Bottom of the lowest band, from local energies, in a rhombohedral lattice with space group R3m

A particle in the infinite continuum has H = −∇² + V, where

V = 0.2 C₁ + 0.1 C₂
C₁ = cos(x + z) + cos(y − z) + cos(x − y − z)
C₂ = sin(x − 2z) − sin(y + 2z) − sin(x − y + 2z)

The coordinates are the phases bᵢ·r of the conventional cell's reciprocal basis, so ∇² = ∂x² + ∂x∂y + ∂y² + 0.25∂z², with energies in units of ħ²b₁²/2m. Reciprocal vectors G = (h, j, l) have integer entries with j + l − h divisible by 3, and |G|² = h² + hj + j² + 0.25l². Bound the least energy E₀, which is measured from V's mean.

Bounds and percentage ranges are rounded outwards (lower limits down, upper ones up). Percentages come from the printed numbers.

Term by term V ≥ −(0.2×3 + 0.1×3) = −0.9, and subdividing the cell proves V ≥ v = −0.78. To improve on E₀ ≥ −0.78, write H = (∇ + ∇S)†·(∇ + ∇S) + ε, with S real and periodic. Here ε = V + ∇²S − |∇S|² is the local energy of exp(−S). The first term is nonnegative and annihilates exp(−S), so min ε ≤ E₀ ≤ max ε (Barta).

Build S from C₁ and C₂. Each symmetrized wave C below has −∇²C = tC, so its coefficient in ∇Cᵢ·∇Cⱼ is that in CᵢCⱼ times (tᵢ + tⱼ − t)/2.

wave | t | size at most
C₁ | 1.25 | 3
C₂ | 2 | 3
C₃ = sin(x + z) − sin(y − z) − sin(x − y − z) | 1.25 | 3
C₄ = cos(x − 2z) + cos(y + 2z) + cos(x − y + 2z) | 2 | 3
C₅ = sin 3z | 2.25 | 1
C₆ = cos(2x − y) + cos(x − 2y) + cos(x + y) | 3 | 3
C₇ = sin(2x − z) − sin(2y + z) − sin(2x − 2y + z) | 4.25 | 3
C₈ = cos(2x + 2z) + cos(2y − 2z) + cos(2x − 2y − 2z) | 5 | 3
C₉ = cos(x + 4z) + cos(y − 4z) + cos(x − y − 4z) | 5 | 3
C₁₀ = [cos(2x − y) + cos(x − 2y) + cos(x + y)] sin 3z | 5.25 | 3
C₁₁ = cos(2x − 4z) + cos(2y + 4z) + cos(2x − 2y + 4z) | 8 | 3

C₁² = 3/2 + C₄ + C₆ + (1/2) C₈, so |∇C₁|² = 15/8 + (1/4) C₄ − (1/4) C₆ − (5/8) C₈
C₁C₂ = −C₃ − (3/2) C₅ + (1/2) C₇ − C₁₀, so ∇C₁·∇C₂ = −C₃ − (3/4) C₅ − (1/4) C₇ + C₁₀
C₂² = 3/2 + C₆ − C₉ − (1/2) C₁₁, so |∇C₂|² = 3 + (1/2) C₆ + (1/2) C₉ + C₁₁

For S = s₁C₁ + s₂C₂, ε has mean −1.875 s₁² − 3 s₂², and its terms include C₁ times 0.2 − 1.25 s₁ and C₂ times 0.1 − 2 s₂.

The coefficients 0.16 and 0.05 would make ∇²S cancel V. Taking just that, S = 0.16 C₁ + 0.05 C₂ gives
ε = −0.0555 + 0.016 C₃ − 0.0064 C₄ + 0.012 C₅ + 0.00515 C₆ + 0.004 C₇ + 0.016 C₈ − 0.00125 C₉ − 0.016 C₁₀ − 0.0025 C₁₁.
The waves add up to at most 0.21390 in size, so E₀ ≥ −0.2694.

Tuned for the true minimum, S = 0.13 C₁ + 0.052 C₂ gives
ε = −0.0397995 + 0.0375 C₁ − 0.004 C₂ + 0.01352 C₃ − 0.004225 C₄ + 0.01014 C₅ + 0.002873 C₆ + 0.00338 C₇ + 0.0105625 C₈ − 0.001352 C₉ − 0.01352 C₁₀ − 0.002704 C₁₁.
At (0, 0, π), ε ≈ −0.1368, and subdivision proves −0.1492 ≤ ε ≤ 0.096 everywhere.

Since min ε is concave in S, it can be maximized numerically, and then proved by subdivision. The listed waves join S in order of their terms' sizes in the last ε above. The shortfall is measured from the upper end of −0.05595 ≤ E₀ ≤ −0.05594, which Ritz's method and a Schur complement give in 743 fully symmetric functions (the ground state is positive, so it has that symmetry).

waves in S | rounded coefficients of C₁, C₂ | E₀ ≥ | relative shortfall | time
C₁ and C₂ | 0.13, 0.052 | −0.1491 | 167% | 70 ms
+ C₃, C₁₀ | 0.14, 0.045 | −0.1179 | 111% | 0.2 s
+ C₄, C₅, C₈ | 0.15, 0.049 | −0.0730 | 30% | 1.4 s
+ C₆, C₇, C₉, C₁₁ | 0.16, 0.050 | −0.0660 | 18% | 2.2 s
+ 11 more from the previous row's ε | 0.16, 0.050 | −0.0619 | 11% | 0.9 s
+ 22 more from the previous row's ε | 0.16, 0.050 | −0.0604 | 8.0% | 1.4 s

The dual of the first row minimizes the energy over densities subject only to the uncertainty relation ⟨−∇²⟩ ≥ (25/64) ⟨C₁⟩²/⟨15/8 + (1/4) C₄ − (1/4) C₆ − (5/8) C₈⟩ and those for other mixtures of C₁ and C₂. These means are uncertified:

mean of | relaxed density | ground state
C₁ | −1.0 | −0.5
C₂ | −0.60 | −0.17
−∇² | 0.11 | 0.057

Second-order perturbation theory gives −0.2²×(3/2)/1.25 − 0.1²×(3/2)/2 ≈ −0.05550, which is provably too high, by 0.78% to 0.81% of |E₀|.